Order of two Bloch levels at Γ in a simple cubic lattice with space group Pn3̄n

A particle in the infinite continuum has H = −∇² + V, with

V = −0.5 C₁ + 0.4 C₂
C₁ = cos 2x + cos 2y + cos 2z
C₂ = sin 4x sin 2y cos z − sin 4x cos y sin 2z + cyclic

Lengths are in units of a/2π and energies of (2πħ/a)²/2m, for a cube of side a. Reciprocal vectors G = (h, j, l) have integer entries, and |G|² = h² + j² + l².

At Bloch vector k = (0, 0, 0), sector A is even under (x, y, z) → (−x, y + π, z + π), and odd under (x + π, −y, z + π) and (x + π, z + π, y + π). Sector B is odd under (−y, −x, z + π), (−x, y + π, z + π) and (−z, y + π, −x). Bound their lowest levels, E_A and E_B, and Δ = E_B − E_A. “+ cyclic” adds the two images, under x → y → z → x, of all the terms before it in its sum.

Bounds are rounded outwards (lower ones down, upper ones up), and each term in a sum's upper bound is rounded up. Percentages and bounds on Δ come from the printed numbers.

Term by term V ≥ −(0.5×3 + 0.4×6) = −3.9, and subdividing the cell proves V ≥ v = −1.62.

Sector A has symmetrized waves of kinetic energy 1, 3, 5, …, of which nine are needed.

function | kinetic energy t | mean square
f₁ = cos x | 1 | 1/2
f₂ = cos x cos 2y + cos x cos 2z | 5 | 1/2
f₃ = cos 3x | 9 | 1/2
f₄ = sin 3x sin 2y cos z − sin 3x cos y sin 2z | 14 | 1/4
f₅ = sin x sin 4y cos z − sin x cos y sin 4z | 18 | 1/4
f₆ = sin 4y sin 2z − sin 2y sin 4z | 20 | 1/2
f₇ = cos 2x sin 4y sin 2z − cos 2x sin 2y sin 4z | 24 | 1/4
f₈ = sin 3x sin 4y cos z − sin 3x cos y sin 4z | 26 | 1/4
f₉ = sin 5x sin 2y cos z − sin 5x cos y sin 2z | 30 | 1/4

C₁f₁ = (1/2) f₁ + f₂ + (1/2) f₃
C₂f₁ = (1/2) f₄ − (1/2) f₅ + (1/2) f₆ + (1/2) f₇ − (1/2) f₈ + (1/2) f₉
Vf₁ = −0.25 f₁ − 0.5 f₂ − 0.25 f₃ + 0.2 f₄ − 0.2 f₅ + 0.2 f₆ + 0.2 f₇ − 0.2 f₈ + 0.2 f₉

So f₁ has energy θ = 1 − 0.25 = 0.75, and squared couplings (after normalization) w₂ = 0.5² = 0.25, w₃ = 0.25² = 0.0625, w₄ = 0.2²/2 = 0.02, w₅ = 0.2²/2 = 0.02, w₆ = 0.2² = 0.04, w₇ = 0.2²/2 = 0.02, w₈ = 0.2²/2 = 0.02 and w₉ = 0.2²/2 = 0.02. Orthogonal to f₁, H ≥ t + v ≥ 3 − 1.62 = 1.38. By the Schur complement, any E below 1.38 with Σ w/(t + v − E) ≤ θ − E is a lower bound. At E = 0.63 the sum is 0.25/2.75 + 0.0625/6.75 + 0.02/11.75 + 0.02/15.75 + 0.04/17.75 + 0.02/21.75 + 0.02/23.75 + 0.02/27.75 ≤ 0.091 + 0.010 + 0.002 + 0.002 + 0.003 + 0.001 + 0.001 + 0.001 = 0.111, and θ − E = 0.12, so E_A ≥ 0.63. Temple's inequality, with variance Σw = 0.4525 and the second level at least 1.38, gives 0.75 − 0.4525/0.63 ≥ 0.03. V averages −0.25 in f₂, so f₁ + u f₂ has energy (0.75 − u + 4.75 u²)/(1 + u²), and u = 0.12 gives E_A ≤ 0.69.

Sector B starts at t = 1, 3, 5, …, of which six are needed.

function | t | mean square
g₁ = sin x + sin y + sin z | 1 | 3/2
g₂ = cos 2x sin y + cos 2x sin z + cyclic | 5 | 3/2
g₃ = sin 3x + sin 3y + sin 3z | 9 | 3/2
g₄ = cos 3x sin 2y cos z − cos 3x cos y sin 2z + cyclic | 14 | 3/4
g₅ = sin 4x cos 3y cos z − sin 4x cos y cos 3z + cyclic | 26 | 3/4
g₆ = cos 5x sin 2y cos z − cos 5x cos y sin 2z + cyclic | 30 | 3/4

C₁g₁ = −(1/2) g₁ + g₂ + (1/2) g₃
C₂g₁ = (1/2) g₄ − (1/2) g₅ − (1/2) g₆
Vg₁ = 0.25 g₁ − 0.5 g₂ − 0.25 g₃ + 0.2 g₄ − 0.2 g₅ − 0.2 g₆

Here θ = 1 + 0.25 = 1.25, and w₂ = 0.5² = 0.25, w₃ = 0.25² = 0.0625, w₄ = 0.2²/2 = 0.02, w₅ = 0.2²/2 = 0.02 and w₆ = 0.2²/2 = 0.02. E must stay below 3 − 1.62 = 1.38. At E = 1.12 the sum is 0.25/2.26 + 0.0625/6.26 + 0.02/11.26 + 0.02/23.26 + 0.02/27.26 ≤ 0.111 + 0.010 + 0.002 + 0.001 + 0.001 = 0.125, and θ − E = 0.13, so E_B ≥ 1.12. Temple's inequality, with variance Σw = 0.3725, gives 1.25 − 0.3725/0.13 ≥ −1.62. V averages 0.25 in g₂, so g₁ + u g₂ has energy (1.25 − u + 5.25 u²)/(1 + u²), and u = 0.12 gives E_B ≤ 1.19.

So far 0.43 ≤ Δ ≤ 0.56, which already puts A lower. Now let P project on a sector's n functions of least kinetic energy, listed above or not. Ritz's upper bound ignores the rest. Schur's lower bound keeps the couplings to them, but lowers V to −1.62 among them. Aronszajn's lowers W = V + 1.62 ≥ 0 to WP(PWP)⁻¹PW, and also bounds the second level, which Temple's inequality needs.

sector | n | Ritz (upper) | Schur | Aronszajn | Temple | (upper − best lower)/splitting | time
A | 1 | 0.75 | 0.64 | 0.64 | 0.03 | 22% | 5 ms
A | 4 | 0.689 | 0.670 | 0.671 | 0.604 | 3.6% | 6 ms
A | 9 | 0.6806 | 0.6725 | 0.6725 | 0.6230 | 1.6% | 7 ms
A | 20 | 0.6789 | 0.6727 | 0.6727 | 0.6304 | 1.2% | 12 ms
A | 44 | 0.67393 | 0.67307 | 0.67307 | 0.66459 | 0.17% | 22 ms
A | 97 | 0.6731123 | 0.6731110 | 0.6731110 | 0.6730840 | 0.00026% | 57 ms
B | 1 | 1.25 | 1.12 | 1.13 | −1.62 | 24% | 5 ms
B | 3 | 1.189 | 1.173 | 1.173 | 1.132 | 3.2% | 5 ms
B | 7 | 1.1800 | 1.1755 | 1.1756 | 1.1498 | 0.88% | 4 ms
B | 17 | 1.17668 | 1.17589 | 1.17589 | 1.16825 | 0.16% | 7 ms
B | 38 | 1.1759320 | 1.1759308 | 1.1759308 | 1.1759076 | 0.00024% | 9 ms

Hence 0.5028185 ≤ Δ ≤ 0.5028210, and A is lower. Among all the levels at this k (uncertified), E_A is shared by bands 2 to 4.

First-order perturbation theory gives Δ = 0.5. Second order gives 0.75 − 0.25/4 − 0.0625/8 − 0.02/13 − 0.02/17 − 0.04/19 − 0.02/23 − 0.02/25 − 0.02/29 ≈ 0.672508 for A, which is provably too low, by about 0.12% of |Δ|. For B it gives 1.25 − 0.25/4 − 0.0625/8 − 0.02/13 − 0.02/25 − 0.02/29 ≈ 1.176659, which is provably too high, by about 0.14% of |Δ|.

Against E_A ≈ 0.673111 (from a more precise calculation), at n = 9 the Ritz value, 0.680578, is 0.007467 too high and the Schur bound, 0.672505, is 0.000606 too low. The omitted part of the state has mean kinetic energy 19 and mean potential −0.3 (uncertified), where the bound assumes −1.62. Giving every omitted function the least of their kinetic energies, 11, makes the Schur bound 0.663836, which multiplies its error by 15. Using the floor −3.9 instead makes the Schur bound 0.671211, which multiplies its error by 3.1.